Raising a lower bound with dressed operators: 6 electrons in 6 orbitals of the molecule C1CNOC1 with its C2–H9 bond stretched to 2.25 Å

The molecule C₃H₇NO (SMILES C1CNOC1, with its heavy atoms numbered from the left), with its C2–H9 bond stretched from 1.09 to 2.25 Å. Bond lengths in Å: C1–C2 1.54; C2–N 1.45. We keep 6 electrons in 6 atom-centred combinations of RHF/6-31G* orbitals, and freeze the other 34. They are 1 = sp(C2→N), 2 = sp(N→C2), 3 = sp(C1→C2), 4 = sp(C2→C1), 5 = sp(C2→H9), 6 = s(H9).

Let a_p and b_p remove an up and a down electron from orbital p, and E_pq = a_p†a_q + b_p†b_q. Then H = Σ h_pq E_pq + ½ Σ (pq|rs) (E_pq E_rs − δ_qr E_ps) is defined by these rounded integrals, with h_pq = h_qp and (pq|rs) = (qp|rs) = (rs|pq). Any others are set to zero. That can drop small repulsion integrals, apart from their mean field, which we add to h. With that and the rounding, this H is only a model of the active space. Energies are in millihartree.
h11 = −2679, h22 = −2404, h33 = −2073, h44 = −2672, h55 = −2470, h66 = −1579, h12 = −514, h13 = −72, h14 = −142, h15 = −39, h16 = 2, h23 = −28, h24 = −66, h25 = 3, h26 = 9, h34 = −458, h35 = 9, h36 = 1, h45 = −45, h46 = −2, h56 = −26
(11|11) = 790, (11|22) = 527, (11|33) = 362, (11|44) = 631, (11|55) = 581, (11|66) = 231, (22|22) = 945, (22|33) = 270, (22|44) = 380, (22|55) = 365, (22|66) = 190, (33|33) = 780, (33|44) = 490, (33|55) = 345, (33|66) = 183, (44|44) = 808, (44|55) = 581, (44|66) = 231, (55|55) = 629, (55|66) = 283, (66|66) = 616
(12|12) = 17, (13|13) = 4, (14|14) = 59, (15|15) = 54, (24|24) = 3, (25|25) = 3, (34|34) = 15, (35|35) = 4, (45|45) = 57, (56|56) = 8
(11|12) = 30, (11|13) = 16, (11|14) = 29, (11|15) = 8, (11|16) = 3, (11|25) = −3, (11|26) = −3, (11|34) = −4, (11|35) = 10, (11|36) = −3, (11|45) = −22, (11|46) = 3, (11|56) = −26, (22|12) = 19, (22|13) = 11, (22|14) = 30, (22|15) = 4, (22|24) = −21, (22|25) = −25, (22|26) = −6, (22|35) = 3, (22|45) = −20, (22|56) = −10, (33|13) = −18, (33|14) = 19, (33|15) = −19, (33|24) = 7, (33|25) = 3, (33|34) = 18, (33|35) = −25, (33|36) = −7, (33|46) = 3, (33|56) = −10, (44|13) = 3, (44|14) = 21, (44|15) = −24, (44|16) = 4, (44|24) = 12, (44|25) = 8, (44|26) = −3, (44|34) = 25, (44|35) = −3, (44|36) = −3, (44|45) = 6, (44|56) = −27, (55|13) = 11, (55|14) = −7, (55|15) = 21, (55|24) = 9, (55|25) = 8, (55|35) = 12, (55|45) = 23, (55|56) = −17, (66|13) = 3, (66|14) = −7, (66|15) = 13, (66|25) = 4, (66|35) = 7, (66|45) = 15, (66|56) = −10
(12|14) = 7, (12|45) = −5, (13|14) = −3, (13|15) = 4, (14|15) = −6, (14|24) = −5, (14|25) = −5, (14|34) = 5, (14|35) = −4, (14|45) = −10, (15|16) = −5, (15|24) = −3, (15|34) = −4, (15|35) = 5, (15|45) = 12, (15|46) = −3, (16|45) = −3, (24|45) = 4, (25|45) = 3, (34|35) = −3, (45|46) = −5

E₀ is the lowest energy of this finite-basis H for 6 electrons with total spin 0. ⟨H⟩ is linear in the moments γ_pq = ⟨E_pq⟩ and Γ(pq|rs) = ⟨E_pq E_rs⟩ − δ_qr γ_ps, the spin-free one- and two-electron reduced density matrices (RDMs). As H is real, we can take the state to be real, with γ_pq = γ_qp and Γ(pq|rs) = Γ(rs|pq) = Γ(qp|sr). Minimizing ⟨H⟩ over all values of the moments that meet a chosen set of necessary conditions is a semidefinite program, and gives a lower bound (the variational 2-RDM method, or bootstrap).

Our operators are the excitations E_pq, the triplet excitations M_pq = √6 b_p†a_q, the singlet pairs S_pq = b_q a_p + b_p a_q, the triplet pairs T_pq = √6 a_q a_p, the hole pairs S† and T†, and c_p = √2 a_p and c†. The square roots only clear fractions. Averaging a state over all directions of its spin leaves γ and Γ unchanged, so we always do so, for trial states too. Then γ and Γ determine the averages of our operators' products. Normal ordering gives
⟨E_pq†E_rs⟩ = δ_pr γ_qs + Γ(qp|rs)
⟨M_pq†M_rs⟩ = 3δ_pr γ_qs − Γ(qp|rs) − 2Γ(qs|rp)

The N-representability conditions that we impose are:
- Sum rules, two for the number of electrons and one for the total spin: Σ γ_pp = 6, Σ_r Γ(pq|rr) = 5γ_pq and Σ_r Γ(pr|rq) = −γ_pq.
- Box bounds: 0 ≤ γ_pp ≤ 2, 0 ≤ Γ(pp|qq) ≤ 4, and any other γ is within ±1 and Γ within ±2.
- ⟨A†A⟩ ≥ 0 for each single operator A above.
- The square O†O has ⟨O†O⟩ ≥ 0 for every real combination O of the operators in a chosen basis, so that their moment matrix ⟨A†B⟩ is positive semidefinite. It has a block for each type of operator, and the constant 1 counts as type E. Complete blocks give the P (S, T), Q (S†, T†) and G (E, M) conditions.

This H is small enough to diagonalize, so we do that first. To make a trial state, we take the main kets of the exact lowest state, and optimize and round their amplitudes. This trial state, which we don't normalize, gives an upper bound. In its kets, pq creates the singlet pair a_p†b_q† + a_q†b_p†, and pp creates a_p†b_p†.
ψ = 50|22 34 56⟩ + 48|12 34 56⟩ + 43|12 33 56⟩ + 43|22 44 56⟩ + 42|12 44 56⟩ + 39|22 33 56⟩ + 36|11 34 56⟩ + 32|11 33 56⟩ + 28|11 44 56⟩ + 28|12 34 66⟩ + 27|12 44 66⟩ + 25|22 44 66⟩ + 24|22 34 66⟩ + 22|11 34 66⟩ + 22|22 34 55⟩ + 21|12 33 66⟩ + 21|12 34 55⟩ + 20|11 44 66⟩ + 19|12 33 55⟩ + 19|22 33 55⟩ + 18|11 33 66⟩ + 18|22 44 55⟩ + 17|22 33 66⟩ + 16|12 44 55⟩ + 14|11 34 55⟩ + 13|11 33 55⟩ + 10|11 44 55⟩ − 5|12 36 44⟩ − 5|22 36 44⟩ − 4|11 26 34⟩ − 3|11 26 33⟩ − 3|11 26 44⟩ + 3|11 33 46⟩ − 3|11 36 44⟩ + 3|12 33 46⟩ + 3|16 22 34⟩ + 3|16 22 44⟩ + 3|22 33 46⟩ + 2|11 36 45⟩ + 2|13 25 46⟩ + 2|15 26 33⟩ + 2|15 26 44⟩ + 2|16 22 33⟩ + 2|16 24 35⟩ + 2|22 36 45⟩ − 2|23 44 56⟩ − 2|26 33 55⟩ − 2|26 34 55⟩ − 2|26 44 55⟩ − |11 23 56⟩ − |11 24 56⟩ − |12 36 55⟩ − |13 44 56⟩ + |25 34 66⟩ + |25 44 66⟩
Its energy is U ≈ −9965.552, and its correlation energy, counted from the determinant of its most occupied natural orbitals, is 91. The orbitals hold 0.87, 1.13, 0.99, 1.01, 0.94 and 1.05 electrons, each rounded separately. By the gap we mean U minus the lower bound, and by a gain or loss a rise or fall of the lower bound. We also solve with complete blocks beforehand, and use that bound and E₀ to judge our progress and decide when to stop.

We start with these operators in the basis:
Complete blocks: S, S†, T, T†
The bound is then −10084.5.

The solver's cost grows with the size of the moment matrix, so here we add dressed operators: fixed combinations of up to 5 terms, each of which takes only one row. To find candidates, we take the matrix that each block would have if it were complete, as 1 − θ times its value at the minimizer plus θ times its value in ψ. We search it for small submatrices with a negative eigenvalue, and round the lowest eigenvectors of the most promising. There are three ways to use each: imposing only its own square, adding it to the basis as one operator, so that it can mix with the others in its block, and adding each of its terms separately. Each way includes the one before. At each step we try each candidate as one operator, and keep the one that gains most. Afterwards we compare the three ways for the winner and a random sample of the others. Choices are made before rounding, and ties or very near ties are broken arbitrarily. Gains, losses and computed bounds follow from the rounded gaps, so a very small gain or loss shows as zero. Moments, matrix entries, weights and other diagnostics are each rounded from unrounded values, so they can disagree in the last digits, or show as zero when small. Numbers are computed in floating point unless they are called proved. Proved bounds are rounded outwards, and the windows between them come from the printed numbers, as do percentages. By the minimizer we mean the optimal moments, taken near their analytic centre if they aren't unique.

If a square averages to −v at the minimizer, forcing it up to zero should raise the bound by about kv²/2, where k is its stiffness. A new operator often gains more than that, since it allows other squares too. One extra solve gives the stiffness of every square: 1/k = gᵀ(∇²Φ)⁻¹g, where g is the gradient of that average with respect to the independent moments, and Φ = −μ Σ log det is the interior-point solver's barrier, summed over the blocks and scalar inequalities, at the central path's point with μ = gap/200.

Step 1. The gap is 118.9. We try 10 candidates, and show 5.
The minimizer has Γ(33|55) = 1.36 (0.95 in ψ) and Γ(44|66) = 1.44 (1.08 in ψ). For A = M35, B = M64, C = M45 and D = M63,
⟨A†A⟩ = 3γ55 − 2Γ(33|55) − Γ(35|53) = 0.81
⟨A†B⟩ = −Γ(35|46) − 2Γ(36|45) = −0.064, ⟨B†B⟩ = 3γ44 − 2Γ(44|66) − Γ(46|64) = 0.82
⟨A†C⟩ = −2Γ(34|55) − Γ(35|54) = −1.34, ⟨B†C⟩ = −3Γ(45|46) = −0.01, ⟨C†C⟩ = 3γ55 − 2Γ(44|55) − Γ(45|54) = 2.04
⟨A†D⟩ = −3Γ(35|36) = −0.01, ⟨B†D⟩ = 3γ34 − 2Γ(34|66) − Γ(36|64) = 1.34, ⟨C†D⟩ = −2Γ(35|46) − Γ(36|45) = −0.07, ⟨D†D⟩ = 3γ33 − 2Γ(33|66) − Γ(36|63) = 2.04
So O = A + B + 0.6C − 0.6D has ⟨O†O⟩ = −0.19, against 0.45 in ψ.
θ | O | ⟨O†O⟩ | in ψ | k | kv²/2 | gain from its square | as one operator | as separate terms
0 | E66 − 0.6 E11 − 0.6 E44 | −0.79 | 0.45 | 98 | 31 | 34.3 | 34.3 | 34.3
0.7 | E33 − 0.7 E11 − 0.7 E55 + 0.6 E43 − 0.4 E21 | −1.2 | 0.13 | 97 | 70 | 61.6 | 61.6 | 62.8
0.7 | E22 − 0.8 E21 − 0.8 E55 + 0.4 E33 | −1.0 | 0.17 | 89 | 45 | 41.4 | 41.4 | 43.0
0 | M35 + M64 + 0.6 M45 − 0.6 M63 | −0.19 | 0.45 | 27 | 0.5 | 0.5 | 0.5 | 0.7
0 | M35 + 0.6 M45 | −0.059 | 0.22 | 160 | 0.3 | 0.4 | 0.4 | 0.5
We keep E33 − 0.7 E11 − 0.7 E55 + 0.6 E43 − 0.4 E21.

The dual solution is a certificate: it writes ⟨H⟩ as the bound plus nonnegative terms, such as weighted squares. A term's slack is its value in ψ, so the slacks add up to the gap and show where the bound, or ψ, falls short. In a tight certificate, an operator's square can therefore have a large weight only if the operator nearly annihilates ψ. A certificate's split into squares isn't unique, so squares that we quote in different places can come from different splits.

Step 2. The gap is 57.3. We try 11 candidates, and show 5.
Terms with most slack, taking at most one from each block: the square of E33 − 0.7 E11 − 0.7 E55 + 0.6 E43 + … with weight 90 has 12; the square of S44† + 0.96 S34† + 0.65 S12† + 0.59 S22† + … with weight 43 has 6; the square of S12 + 0.87 S34 − 0.8 S22 − 0.7 S44 + … with weight 30 has 5.
The off-diagonal moments that lower the minimizer's energy most, relative to ψ, are γ14 = 0.035 (0.013 in ψ; coefficient −284 in ⟨H⟩, counting every term with this moment), Γ(44|56) = 0.87 (0.80 in ψ; coefficient −54 in ⟨H⟩), Γ(22|45) = 0.12 (0.04 in ψ; coefficient −40 in ⟨H⟩) and Γ(11|56) = 0.75 (0.69 in ψ; coefficient −52 in ⟨H⟩).
The minimizer has Γ(34|43) = 0.704 (0.57 in ψ; coefficient 15 in ⟨H⟩), Γ(33|44) = 0.72 (0.59 in ψ), γ33 = 0.994, γ44 = 1.006, Γ(33|33) = 0.312 and Γ(44|44) = 0.327. For O = M33 + M44,
⟨O†O⟩ = [3γ33 − 3Γ(33|33)] + [3γ44 − 3Γ(44|44)] − 2[Γ(33|44) + 2Γ(34|43)] = 2.046 + 2.037 − 4.256 = −0.173, against 0.019 in ψ.
θ | O | ⟨O†O⟩ | in ψ | k | kv²/2 | gain from its square | as one operator | as separate terms
0 | E66 − 0.7 E44 − 0.4 E11 + 0.4 E56 − 0.3 E34 | −0.29 | 0.17 | 140 | 5.9 | 6.9 | 14.7 | 16.1
0.7 | E32 − 0.7 E31 + 0.4 E42 | −0.092 | 0.0067 | 490 | 2.1 | 2.4 | 3.2 | 3.5
0 | M43 + 0.7 M33 + 0.1 M56 | −0.14 | 0.045 | 300 | 2.9 | 3.7 | 3.7 | 3.8
0.7 | M33 + M44 − 0.1 M45 | −0.17 | 0.012 | 180 | 2.6 | 3.3 | 3.3 | 3.4
0 | M33 + M44 | −0.17 | 0.019 | 180 | 2.6 | 3.1 | 3.1 | 3.1
We keep E66 − 0.7 E44 − 0.4 E11 + 0.4 E56 − 0.3 E34. To see why E66 and E44 go together, note that E66|12 34 56⟩ = E44|12 34 56⟩. So this ket of ψ is annihilated by E66 − E44. Its square averages to 0.58 in ψ, against 1.3 for E66 alone.

Step 3. The gap is 42.6. We try 9 candidates, and show 5.
Slack in each block or other part of the certificate, leaving out any that rounds to zero: E 11.8, S 10.0, S† 12.0, T 3.9, T† 4.9.
Off the diagonal, the energy is lowered most by γ14 = 0.034 (0.013 in ψ; coefficient −284 in ⟨H⟩), Γ(45|54) = −0.56 (−0.49 in ψ; coefficient 57 in ⟨H⟩), Γ(15|33) = 0.10 (0.04 in ψ; coefficient −38 in ⟨H⟩) and Γ(15|54) = −0.08 (−0.01 in ψ; coefficient 24 in ⟨H⟩).
The minimizer has Γ(11|22) = 0.646 (0.58 in ψ), Γ(12|21) = 0.631 (0.57 in ψ; coefficient 17 in ⟨H⟩), γ11 = 0.887, Γ(11|11) = 0.264 and Γ(11|12) = 0.408. For O = M21 + 0.6 M11,
⟨O†O⟩ = [3γ11 − 2Γ(11|22) − Γ(12|21)] + 0.36[3γ11 − 3Γ(11|11)] − 3.6Γ(11|12) = 0.738 + 0.673 − 1.469 = −0.058, against 0.034 in ψ.
θ | O | ⟨O†O⟩ | in ψ | k | kv²/2 | gain from its square | as one operator | as separate terms
0 | E21 + 0.7 E11 − 0.7 E22 − 0.7 E66 | −0.14 | 0.14 | 80 | 0.8 | 0.6 | 2.6 | 6.1
0.7 | E11 + 0.9 E21 − 0.7 E22 − 0.5 E12 − 0.4 E66 | −0.17 | 0.026 | 180 | 2.6 | 2.1 | 4.4 | 9.5
0 | M65 + 0.9 M34 + 0.7 M44 − 0.4 M66 | −0.27 | 0.018 | 49 | 1.8 | 1.7 | 1.7 | 2.9
0 | M21 + 0.6 M11 | −0.058 | 0.034 | 750 | 1.3 | 1.3 | 1.3 | 1.9
0 | M21 − 0.6 M22 | −0.055 | 0.038 | 720 | 1.1 | 1.1 | 1.1 | 1.6
We keep E11 + 0.9 E21 − 0.7 E22 − 0.5 E12 − 0.4 E66. The operator E12 − 1.1 E11 takes an electron from the antibonding combination of sp(N→C2) and sp(C2→N), φ2 − 1.1φ1 (where φ_p is orbital p), which holds only 0.020 electrons. So its square averages to only 0.066 in ψ, against 1.7 for E12 alone.

Step 4. The gap is 38.2. We try 10 candidates, and show 5.
The minimizer has Γ(33|55) = 1.03 (0.95 in ψ) and Γ(33|56) = 0.83 (0.77 in ψ; coefficient −20 in ⟨H⟩). For A = E55, B = E33, C = E43 and D = E65,
⟨A†A⟩ = γ55 + Γ(55|55) = 1.085
⟨A†B⟩ = Γ(33|55) = 1.028, ⟨B†B⟩ = γ33 + Γ(33|33) = 1.352
⟨A†C⟩ = Γ(34|55) = 0.905, ⟨B†C⟩ = Γ(33|34) = 0.480, ⟨C†C⟩ = γ33 + Γ(34|43) = 1.62
⟨A†D⟩ = Γ(55|56) = 0.343, ⟨B†D⟩ = Γ(33|56) = 0.834, ⟨C†D⟩ = Γ(34|65) = 0.69, ⟨D†D⟩ = γ55 + Γ(56|65) = 1.72
So O = A − 0.8B − 0.5C + 0.4D has ⟨O†O⟩ = −0.071, against 0.083 in ψ.
θ | O | ⟨O†O⟩ | in ψ | k | kv²/2 | gain from its square | as one operator | as separate terms
0 | E55 − 0.8 E33 − 0.5 E43 + 0.4 E65 | −0.071 | 0.083 | 260 | 0.7 | 0.3 | 3.0 | 9.0
0.7 | E33 − 0.7 E34 + 0.7 E43 − 0.7 E44 − 0.36 E55 | −0.13 | 0.016 | 590 | 5.0 | 2.7 | 7.6 | 13.2
0 | M21 + 0.6 M11 | −0.063 | 0.034 | 850 | 1.7 | 1.6 | 1.6 | 2.6
0 | M21 − 0.6 M22 | −0.060 | 0.038 | 810 | 1.5 | 1.4 | 1.4 | 2.1
0 | M21 + 0.6 M11 + 0.2 M65 | −0.091 | 0.042 | 480 | 2.0 | 1.8 | 1.8 | 3.6
We keep E33 − 0.7 E34 + 0.7 E43 − 0.7 E44 − 0.36 E55. The operator E44 − E43 takes an electron from the antibonding combination of sp(C2→C1) and sp(C1→C2), φ4 − φ3, which holds only 0.02 electrons. So its square averages to only 0.052 in ψ, against 1.4 for E44 alone.

Step 5. The gap is 30.6. We try 9 candidates, and show 6.
Slack by part: E 3.5, S 9.3, S† 10.9, T 2.7, T† 4.2.
Terms with most slack: the square of E11 + 0.83 E44 − 0.81 E33 − 0.75 E66 + … with weight 44 has 3.3; the square of S34† + 0.92 S12† + 0.87 S22† + 0.72 S44† + … with weight 47 has 2.9.
Off the diagonal, the energy is lowered most by γ14 = 0.030 (0.013 in ψ; coefficient −284 in ⟨H⟩), Γ(45|54) = −0.56 (−0.49 in ψ; coefficient 57 in ⟨H⟩) and Γ(15|51) = −0.49 (−0.43 in ψ; coefficient 54 in ⟨H⟩).
The minimizer has Γ(11|22) = 0.640 (0.58 in ψ), Γ(12|21) = 0.635 (0.57 in ψ; coefficient 17 in ⟨H⟩), γ11 = 0.892, Γ(11|11) = 0.270 and Γ(11|12) = 0.412. For O = M21 + 0.6 M11,
⟨O†O⟩ = [3γ11 − 2Γ(11|22) − Γ(12|21)] + 0.36[3γ11 − 3Γ(11|11)] − 3.6Γ(11|12) = 0.761 + 0.672 − 1.483 = −0.050, against 0.034 in ψ.
θ | O | ⟨O†O⟩ | in ψ | k | kv²/2 | gain from its square | as one operator | as separate terms
0 | E22 − 0.8 E11 − 0.7 E21 + 0.6 E12 − 0.3 E44 | −0.085 | 0.055 | 510 | 1.8 | 2.1 | 5.2 | 6.4
0.7 | E55 − E66 + 0.56 E65 − 0.43 E56 + 0.1 E23 | −0.073 | 0.021 | 350 | 0.9 | 1.3 | 2.5 | 7.6
0 | M21 + 0.6 M11 | −0.050 | 0.034 | 790 | 1.0 | 1.1 | 1.1 | 1.8
0.7 | M65 + 0.7 M34 + 0.6 M44 + 0.4 M55 | −0.12 | 0.009 | 71 | 0.5 | 0.6 | 0.6 | 2.4
0.7 | M65 + 0.43 M55 | −0.048 | 0.0066 | 580 | 0.7 | 0.8 | 0.8 | 0.8
0 | M65 + 0.4 M55 | −0.043 | 0.0083 | 570 | 0.5 | 0.6 | 0.6 | 0.8
We keep E22 − 0.8 E11 − 0.7 E21 + 0.6 E12 − 0.3 E44. The operator E21 − 0.9 E22 takes an electron from the antibonding combination of sp(C2→N) and sp(N→C2), φ1 − 0.9φ2, which holds only 0.019 electrons. So its square averages to only 0.041 in ψ, against 1.4 for E21 alone.

Step 6. The gap is 25.43. We try 11 candidates, and show 5.
The minimizer has Γ(14|41) = −0.53 (−0.45 in ψ; coefficient 59 in ⟨H⟩) and Γ(14|55) = 0.10 (0.01 in ψ; coefficient −14 in ⟨H⟩). For A = E41, B = E31, C = E55 and D = E66,
⟨A†A⟩ = γ11 + Γ(14|41) = 0.371
⟨A†B⟩ = Γ(13|41) = −0.434, ⟨B†B⟩ = γ11 + Γ(13|31) = 0.511
⟨A†C⟩ = Γ(14|55) = 0.101, ⟨B†C⟩ = Γ(13|55) = 0.009, ⟨C†C⟩ = γ55 + Γ(55|55) = 1.10
⟨A†D⟩ = Γ(14|66) = −0.039, ⟨B†D⟩ = Γ(13|66) = −0.022, ⟨C†D⟩ = Γ(55|66) = 0.81, ⟨D†D⟩ = γ66 + Γ(66|66) = 1.31
So O = A + 0.8B − 0.2C + 0.2D has ⟨O†O⟩ = −0.031, against 0.058 in ψ.
θ | O | ⟨O†O⟩ | in ψ | k | kv²/2 | gain from its square | as one operator | as separate terms
0 | E41 + 0.8 E31 − 0.2 E55 + 0.2 E66 | −0.031 | 0.058 | 280 | 0.13 | 0.13 | 0.69 | 2.36
0.7 | E23 + 0.8 E13 − 0.7 E24 − 0.6 E14 + 0.05 E55 | −0.035 | 0.0054 | 380 | 0.23 | 0.27 | 0.57 | 2.07
0.7 | M21 + 0.8 M34 + 0.7 M11 − 0.6 M33 + 0.2 M65 | −0.19 | 0.031 | 110 | 2.0 | 1.62 | 1.62 | 1.75
0.7 | M65 + 0.7 M34 − 0.6 M33 − 0.4 M66 | −0.093 | 0.011 | 70 | 0.30 | 0.30 | 0.30 | 0.49
0 | M21 + 0.9 M34 + 0.6 M11 − 0.6 M33 − 0.2 M56 | −0.18 | 0.10 | 72 | 1.2 | 1.14 | 1.14 | 1.59
We keep M21 + 0.8 M34 + 0.7 M11 − 0.6 M33 + 0.2 M65. The operator M33 − M34 takes an electron from the antibonding combination of sp(C1→C2) and sp(C2→C1), φ3 − φ4, which holds only 0.02 electrons. So its square averages to only 0.063 in ψ, against 1.7 for M33 alone.

Step 7. The gap is 23.81. We try 11 candidates, and show 5.
The minimizer has Γ(13|32) = −0.456 (−0.482 in ψ; coefficient 0 in ⟨H⟩) and Γ(23|55) = −0.10 (−0.01 in ψ; coefficient 0 in ⟨H⟩). For A = E31, B = E32, C = E55 and D = E66,
⟨A†A⟩ = γ11 + Γ(13|31) = 0.498
⟨A†B⟩ = γ12 + Γ(13|32) = 0.5122, ⟨B†B⟩ = γ22 + Γ(23|32) = 0.521
⟨A†C⟩ = Γ(13|55) = −0.009, ⟨B†C⟩ = Γ(23|55) = −0.104, ⟨C†C⟩ = γ55 + Γ(55|55) = 1.10
⟨A†D⟩ = Γ(13|66) = −0.004, ⟨B†D⟩ = Γ(23|66) = 0.033, ⟨C†D⟩ = Γ(55|66) = 0.81, ⟨D†D⟩ = γ66 + Γ(66|66) = 1.31
So O = A − B − 0.2C + 0.1D has ⟨O†O⟩ = −0.026, against 0.048 in ψ.
θ | O | ⟨O†O⟩ | in ψ | k | kv²/2 | gain from its square | as one operator | as separate terms
0 | E31 − E32 − 0.5 E55 + 0.2 E56 + 0.2 E66 | −0.048 | 0.071 | 150 | 0.17 | 0.19 | 1.52 | 3.37
0 | E31 − E32 − 0.2 E55 + 0.1 E66 | −0.026 | 0.048 | 320 | 0.11 | 0.13 | 0.42 | 1.69
0.7 | E32 − 0.9 E31 + 0.6 E42 − 0.5 E41 + 0.1 E51 | −0.032 | 0.0090 | 570 | 0.29 | 0.40 | 1.27 | 2.19
0 | M65 + 0.6 M31 + 0.5 M41 + 0.4 M55 + 0.1 M24 | −0.089 | 0.042 | 55 | 0.22 | 0.20 | 0.21 | 0.42
0.7 | M65 − 0.5 M23 + 0.4 M55 + 0.3 M24 − 0.2 M13 | −0.073 | 0.013 | 78 | 0.21 | 0.19 | 0.19 | 0.31
We keep E31 − E32 − 0.5 E55 + 0.2 E56 + 0.2 E66. The operator E32 − 1.1 E31 takes an electron from the antibonding combination of sp(N→C2) and sp(C2→N), φ2 − 1.1φ1, which holds only 0.020 electrons. So its square averages to only 0.022 in ψ, against 0.56 for E32 alone.

Step 8. The gap is 22.29. We try 11 candidates, and show 4.
Slack by part: E 3.5, M 0.4, S 5.0, S† 6.3, T 3.4, T† 3.7.
Terms with most slack: the square of E22 − 0.93 E11 − 0.82 E21 − 0.72 E44 + … with weight 79 has 2.3; the square of T12† − 0.55 T34† − 0.38 T24† − 0.33 T56† + … with weight 57 has 1.5.
Off the diagonal, the energy is lowered most by γ14 = 0.030 (0.013 in ψ; coefficient −284 in ⟨H⟩), Γ(15|51) = −0.50 (−0.43 in ψ; coefficient 54 in ⟨H⟩), Γ(45|54) = −0.56 (−0.49 in ψ; coefficient 57 in ⟨H⟩) and Γ(22|45) = 0.12 (0.04 in ψ; coefficient −40 in ⟨H⟩).
The minimizer has γ33 = 0.971 (0.994 in ψ) and Γ(14|41) = −0.49 (−0.45 in ψ; coefficient 59 in ⟨H⟩). For A = E23, B = E14, C = E13 and D = E54,
⟨A†A⟩ = γ33 + Γ(23|32) = 0.396
⟨A†B⟩ = Γ(14|32) = −0.4682, ⟨B†B⟩ = γ44 + Γ(14|41) = 0.539
⟨A†C⟩ = Γ(13|32) = −0.464, ⟨B†C⟩ = γ34 + Γ(13|41) = 0.530, ⟨C†C⟩ = γ33 + Γ(13|31) = 0.57
⟨A†D⟩ = Γ(23|45) = −0.052, ⟨B†D⟩ = Γ(14|45) = 0.014, ⟨C†D⟩ = Γ(13|45) = −0.05, ⟨D†D⟩ = γ44 + Γ(45|54) = 0.48
So O = A + 0.6B + 0.3C + 0.1D has ⟨O†O⟩ = −0.015, against 0.016 in ψ.
θ | O | ⟨O†O⟩ | in ψ | k | kv²/2 | gain from its square | as one operator | as separate terms
0 | E23 + 0.9 E14 | −0.011 | 0.017 | 1500 | 0.09 | 0.13 | 0.59 | 0.76
0 | E23 + 0.6 E14 + 0.3 E13 + 0.1 E54 | −0.015 | 0.016 | 1700 | 0.19 | 0.27 | 0.81 | 1.56
0 | M65 + 0.6 M31 + 0.6 M41 + 0.4 M55 + 0.1 M24 | −0.077 | 0.036 | 44 | 0.13 | 0.11 | 0.11 | 0.32
0.7 | M65 + 0.45 M31 + 0.43 M41 + 0.42 M55 | −0.054 | 0.014 | 81 | 0.12 | 0.10 | 0.11 | 0.30
We keep E23 + 0.6 E14 + 0.3 E13 + 0.1 E54. Note that E23|12 33 56⟩ = −E14|22 34 56⟩. These kets have amplitudes 43 and 50 in ψ, so they cancel in E23 + 0.86 E14. Its square averages to 0.016 in ψ, against 0.43 for E23 alone.

Step 9. The gap is 21.48. We try 10 candidates, and show 5.
The minimizer has Γ(15|61) = −0.39 (−0.35 in ψ; coefficient −10 in ⟨H⟩) and Γ(12|65) = 0.86 (0.80 in ψ; coefficient 0 in ⟨H⟩). For A = M11, B = M12, C = M65 and D = M56,
⟨A†A⟩ = 3γ11 − 3Γ(11|11) = 1.775
⟨A†B⟩ = 3γ12 − 3Γ(11|12) = 1.648, ⟨B†B⟩ = 3γ22 − 2Γ(11|22) − Γ(12|21) = 1.527
⟨A†C⟩ = −Γ(11|56) − 2Γ(15|61) = 0.041, ⟨B†C⟩ = −Γ(12|56) − 2Γ(16|52) = 0.053, ⟨C†C⟩ = 3γ55 − 2Γ(55|66) − Γ(56|65) = 0.43
⟨A†D⟩ = −Γ(11|56) − 2Γ(15|61) = 0.041, ⟨B†D⟩ = −Γ(12|65) − 2Γ(15|62) = −0.055, ⟨C†D⟩ = −3Γ(56|56) = −0.565, ⟨D†D⟩ = 3γ66 − 2Γ(55|66) − Γ(56|65) = 0.75
So O = A − B − 0.9C − 0.8D has ⟨O†O⟩ = −0.11, against 0.042 in ψ.
θ | O | ⟨O†O⟩ | in ψ | k | kv²/2 | gain from its square | as one operator | as separate terms
0.7 | E33 − 0.99 E44 − 0.865 E34 + 0.8 E43 + 0.1 E65 | −0.018 | 0.0072 | 1000 | 0.16 | 0.15 | 0.52 | 1.84
0 | M11 − M12 − 0.9 M65 − 0.8 M56 | −0.11 | 0.042 | 22 | 0.13 | 0.11 | 0.11 | 0.26
0.7 | M65 − 0.9 M11 + 0.5 M12 − 0.5 M21 + 0.46 M55 | −0.10 | 0.011 | 27 | 0.14 | 0.11 | 0.11 | 0.43
0.7 | M65 − 0.64 M11 + 0.6 M12 + 0.45 M55 | −0.063 | 0.012 | 69 | 0.14 | 0.12 | 0.12 | 0.35
0 | M65 + 0.9 M34 + 0.9 M43 + 0.8 M56 + 0.1 M45 | −0.10 | 0.032 | 48 | 0.24 | 0.21 | 0.23 | 0.44
We keep E33 − 0.99 E44 − 0.865 E34 + 0.8 E43 + 0.1 E65. Note that E44|12 44 56⟩ = E43|12 34 56⟩. These kets have amplitudes 42 and 48 in ψ, so they cancel in E44 − 0.88 E43. Its square averages to 0.053 in ψ, against 1.4 for E44 alone.

Step 10. The gap is 20.96. We try 10 candidates, and show 5.
The minimizer has Γ(14|32) = −0.453 (−0.481 in ψ; coefficient 0 in ⟨H⟩) and Γ(14|42) = −0.515 (−0.493 in ψ; coefficient −10 in ⟨H⟩). For A = M12, B = M11, C = M43 and D = M44,
⟨A†A⟩ = 3γ22 − 2Γ(11|22) − Γ(12|21) = 1.537
⟨A†B⟩ = 3γ12 − 3Γ(11|12) = 1.649, ⟨B†B⟩ = 3γ11 − 3Γ(11|11) = 1.766
⟨A†C⟩ = −Γ(12|34) − 2Γ(14|32) = −0.100, ⟨B†C⟩ = −Γ(11|34) − 2Γ(13|41) = 0.008, ⟨C†C⟩ = 3γ33 − 2Γ(33|44) − Γ(34|43) = 1.109
⟨A†D⟩ = −Γ(12|44) − 2Γ(14|42) = 0.021, ⟨B†D⟩ = −Γ(11|44) − 2Γ(14|41) = 0.113, ⟨C†D⟩ = 3γ34 − 3Γ(34|44) = 1.398, ⟨D†D⟩ = 3γ44 − 3Γ(44|44) = 1.78
So O = A − 0.9B + 0.9C − 0.7D has ⟨O†O⟩ = −0.072, against 0.035 in ψ.
θ | O | ⟨O†O⟩ | in ψ | k | kv²/2 | gain from its square | as one operator | as separate terms
0.7 | E31 − 0.9 E32 + 0.8 E41 − 0.7 E42 − 0.1 E51 | −0.019 | 0.0068 | 310 | 0.06 | 0.06 | 0.67 | 2.20
0 | E55 − 0.9 E66 + 0.5 E65 − 0.4 E56 − 0.1 E33 | −0.015 | 0.016 | 630 | 0.07 | 0.08 | 0.57 | 2.39
0.7 | M65 + 0.6 M41 + 0.4 M31 + 0.4 M55 − 0.2 M42 | −0.075 | 0.015 | 47 | 0.13 | 0.11 | 0.11 | 0.33
0.7 | M65 + 0.44 M31 + 0.42 M55 + 0.4 M41 | −0.060 | 0.015 | 79 | 0.14 | 0.12 | 0.12 | 0.28
0 | M12 − 0.9 M11 + 0.9 M43 − 0.7 M44 | −0.072 | 0.035 | 100 | 0.26 | 0.25 | 0.32 | 0.37
We keep E31 − 0.9 E32 + 0.8 E41 − 0.7 E42 − 0.1 E51. Note that E32|22 44 56⟩ = −E42|22 34 56⟩. These kets have amplitudes 43 and 50 in ψ, so they cancel in E32 + 0.86 E42. Its square averages to 0.029 in ψ, against 0.56 for E32 alone.

Step 11. The gap is 20.29. We try 9 candidates, and show 4.
θ | O | ⟨O†O⟩ | in ψ | k | kv²/2 | gain from its square | as one operator | as separate terms
0 | E14 + 0.8 E24 + 0.4 E26 + 0.3 E15 − 0.2 E13 | −0.030 | 0.039 | 320 | 0.14 | 0.13 | 0.71 | 1.21
0 | E14 + 0.7 E24 − 0.3 E13 + 0.1 E26 | −0.017 | 0.014 | 1100 | 0.16 | 0.15 | 0.64 | 1.03
0 | E14 + E24 + 0.4 E26 + 0.3 E15 | −0.031 | 0.048 | 280 | 0.13 | 0.12 | 0.69 | 0.97
0 | M21 − 0.9 M65 − 0.8 M56 + 0.7 M11 | −0.093 | 0.049 | 25 | 0.11 | 0.10 | 0.10 | 0.20
We keep E14 + 0.8 E24 + 0.4 E26 + 0.3 E15 − 0.2 E13. Note that E26|12 34 66⟩ = −E15|22 34 56⟩. These kets have amplitudes 28 and 50 in ψ, so they cancel in E26 + 0.56 E15. Its square averages to 0.17 in ψ, against 0.44 for E26 alone.

Step 12. The gap is 19.58. We try 7 candidates, and show 5.
θ | O | ⟨O†O⟩ | in ψ | k | kv²/2 | gain from its square | as one operator | as separate terms
0 | E22 − 0.94 E21 − 0.9 E11 + 0.66 E12 − 0.3 E53 | −0.026 | 0.068 | 130 | 0.04 | 0.05 | 0.89 | 1.86
0 | M11 − 0.9 M65 − 0.8 M56 − 0.6 M12 + 0.6 M21 | −0.14 | 0.038 | 21 | 0.21 | 0.19 | 0.19 | 0.45
0 | M12 + M65 − 0.9 M11 + 0.8 M56 | −0.12 | 0.050 | 27 | 0.19 | 0.17 | 0.20 | 0.36
0.7 | M65 + 0.54 M22 + 0.5 M12 + 0.44 M55 | −0.047 | 0.0087 | 110 | 0.12 | 0.10 | 0.10 | 0.29
0 | M65 + 0.8 M12 + 0.8 M22 + 0.8 M56 | −0.10 | 0.035 | 33 | 0.17 | 0.14 | 0.17 | 0.31
We keep E22 − 0.94 E21 − 0.9 E11 + 0.66 E12 − 0.3 E53.

Step 13. The gap is 18.69. We try 9 candidates, and show 5.
θ | O | ⟨O†O⟩ | in ψ | k | kv²/2 | gain from its square | as one operator | as separate terms
0 | E23 + E54 − 0.9 E24 − 0.5 E53 + 0.3 E63 | −0.036 | 0.070 | 120 | 0.08 | 0.04 | 0.20 | 0.80
0.7 | E24 − 0.85 E23 + 0.7 E14 − 0.57 E13 − 0.03 E43 | −0.014 | 0.0025 | 340 | 0.03 | 0.02 | 0.18 | 0.64
0 | E45 + 0.7 E35 − 0.5 E25 − 0.4 E15 + 0.3 E36 | −0.021 | 0.026 | 460 | 0.10 | 0.08 | 0.21 | 0.44
0 | M65 + 0.8 M12 + 0.8 M22 + 0.8 M56 − 0.2 M61 | −0.12 | 0.056 | 31 | 0.22 | 0.18 | 0.18 | 0.33
0 | M65 + 0.8 M12 + 0.8 M56 + 0.7 M22 | −0.071 | 0.047 | 38 | 0.10 | 0.08 | 0.09 | 0.19
We keep E45 + 0.7 E35 − 0.5 E25 − 0.4 E15 + 0.3 E36.

Step 14. The gap is 18.48. We try 10 candidates, and show 6.
θ | O | ⟨O†O⟩ | in ψ | k | kv²/2 | gain from its square | as one operator | as separate terms
0 | E51 − 0.5 E52 − 0.4 E33 + 0.4 E61 + 0.3 E34 | −0.025 | 0.032 | 470 | 0.15 | 0.14 | 0.48 | 1.24
0 | E51 − 0.5 E52 + 0.4 E61 − 0.1 E33 | −0.0095 | 0.032 | 630 | 0.03 | 0.03 | 0.36 | 0.89
0 | E66 − 0.9 E55 − 0.5 E65 + 0.4 E56 − 0.14 E11 | −0.016 | 0.015 | 640 | 0.08 | 0.08 | 0.42 | 1.87
0 | M65 + 0.8 M12 + 0.8 M22 + 0.8 M56 | −0.086 | 0.035 | 32 | 0.12 | 0.11 | 0.12 | 0.19
0.7 | M65 − 0.9 M11 − 0.55 M21 + 0.5 M12 + 0.46 M55 | −0.10 | 0.010 | 25 | 0.13 | 0.11 | 0.12 | 0.47
0.7 | M65 − 0.6 M11 + 0.6 M12 + 0.44 M55 | −0.060 | 0.010 | 73 | 0.13 | 0.11 | 0.12 | 0.27
We keep E51 − 0.5 E52 − 0.4 E33 + 0.4 E61 + 0.3 E34.

Step 15. The gap is 18.00. We try 8 candidates, and show 5.
θ | O | ⟨O†O⟩ | in ψ | k | kv²/2 | gain from its square | as one operator | as separate terms
0 | E62 − 0.8 E61 + 0.5 E51 − 0.2 E52 + 0.06 E65 | −0.017 | 0.026 | 340 | 0.05 | 0.04 | 0.09 | 0.55
0 | M65 + 0.6 M31 + 0.6 M41 + 0.4 M55 | −0.074 | 0.023 | 37 | 0.10 | 0.09 | 0.09 | 0.27
0.7 | M65 + 0.46 M31 + 0.45 M41 + 0.43 M55 | −0.060 | 0.015 | 62 | 0.11 | 0.10 | 0.10 | 0.27
0 | M43 + 0.8 M12 − 0.8 M44 + 0.7 M22 + 0.2 M56 | −0.064 | 0.040 | 95 | 0.19 | 0.17 | 0.20 | 0.26
0 | M65 + 0.8 M14 + 0.8 M56 + 0.5 M24 − 0.4 M13 | −0.092 | 0.050 | 19 | 0.08 | 0.07 | 0.07 | 0.08
We keep M43 + 0.8 M12 − 0.8 M44 + 0.7 M22 + 0.2 M56.

Step 16. The gap is 17.80. We try 9 candidates, and show 6.
θ | O | ⟨O†O⟩ | in ψ | k | kv²/2 | gain from its square | as one operator | as separate terms
0 | E62 + 0.7 E51 − 0.7 E61 − 0.3 E52 | −0.023 | 0.039 | 320 | 0.08 | 0.06 | 0.17 | 0.61
0 | E51 − 0.5 E52 + 0.4 E62 − 0.2 E54 − 0.2 E64 | −0.018 | 0.039 | 490 | 0.08 | 0.06 | 0.21 | 0.64
0 | M65 + 0.7 M31 + 0.7 M41 + 0.7 M56 | −0.082 | 0.050 | 22 | 0.07 | 0.06 | 0.12 | 0.28
0.7 | M65 + 0.7 M41 + 0.42 M31 + 0.4 M55 − 0.24 M42 | −0.092 | 0.018 | 33 | 0.14 | 0.11 | 0.16 | 0.33
0.7 | M65 + 0.5 M31 + 0.5 M41 + 0.4 M55 | −0.071 | 0.018 | 52 | 0.13 | 0.11 | 0.16 | 0.31
0 | M65 + 0.9 M14 + 0.8 M56 + 0.6 M24 − 0.4 M13 | −0.11 | 0.055 | 16 | 0.10 | 0.07 | 0.18 | 0.24
We keep E51 − 0.5 E52 + 0.4 E62 − 0.2 E54 − 0.2 E64.

With 16 dressed operators, the bound is −9983.14 and the gap is 17.59. We stop here to keep the program small. The operators' squares alone would leave a gap of 35.1, and their separate terms (43 operators) would leave 10.65.
For comparison, a greedy search with up to 16 plain operators, which also adds many operators at once and prunes them, picks these, with the gap after each: E11, E44 and E66 → 84.6; E43 → 64.1; E21 and E33 → 47.3; E34 → 39.6; E22 → 32.7; E12 → 26.48; the constant → 23.98; E56 → 21.96; E54 → 21.06; E51 → 20.21; E41, E42 and E65 → 18.44.

Completing every block, which gives all of P, Q and G, would leave a gap of 8.76. Adding the T1 and T2 conditions as well, ⟨O†O + OO†⟩ ≥ 0 for every cubic O, would leave 3.35.

The sum-of-squares certificate for the conditions that we chose, rounded to rational numbers and verified in exact arithmetic, proves E₀ ≥ −9983.14. These are some of its main squares:
weight | operator | slack
103 | S22† + 0.84 S12† − 0.17 S14† + 0.13 S11† + … | 0.4
77 | S34† + 0.73 S33† + 0.46 S44† − 0.13 S35† + … | 0.6
73 | S12 − 0.82 S22 − 0.32 S11 − 0.25 S14 + … | 0.5
68 | S34 − 0.76 S33 − 0.44 S44 − 0.25 S14 + … | 0.3
49 | S66 − 0.79 S56 + 0.51 S55 + 0.07 S44 + … | 0.7
31 | S14† + 0.89 S11† + 0.83 S12† + 0.49 S24† + … | 0.9

With the trial state, we have proved −9983.14 ≤ E₀ ≤ −9965.55, a window of 17.59, or 19% of ψ's correlation energy. Our earlier diagonalization gave E₀ ≈ −9968.83, so the lower bound is off by 14.31 and the upper by 3.28.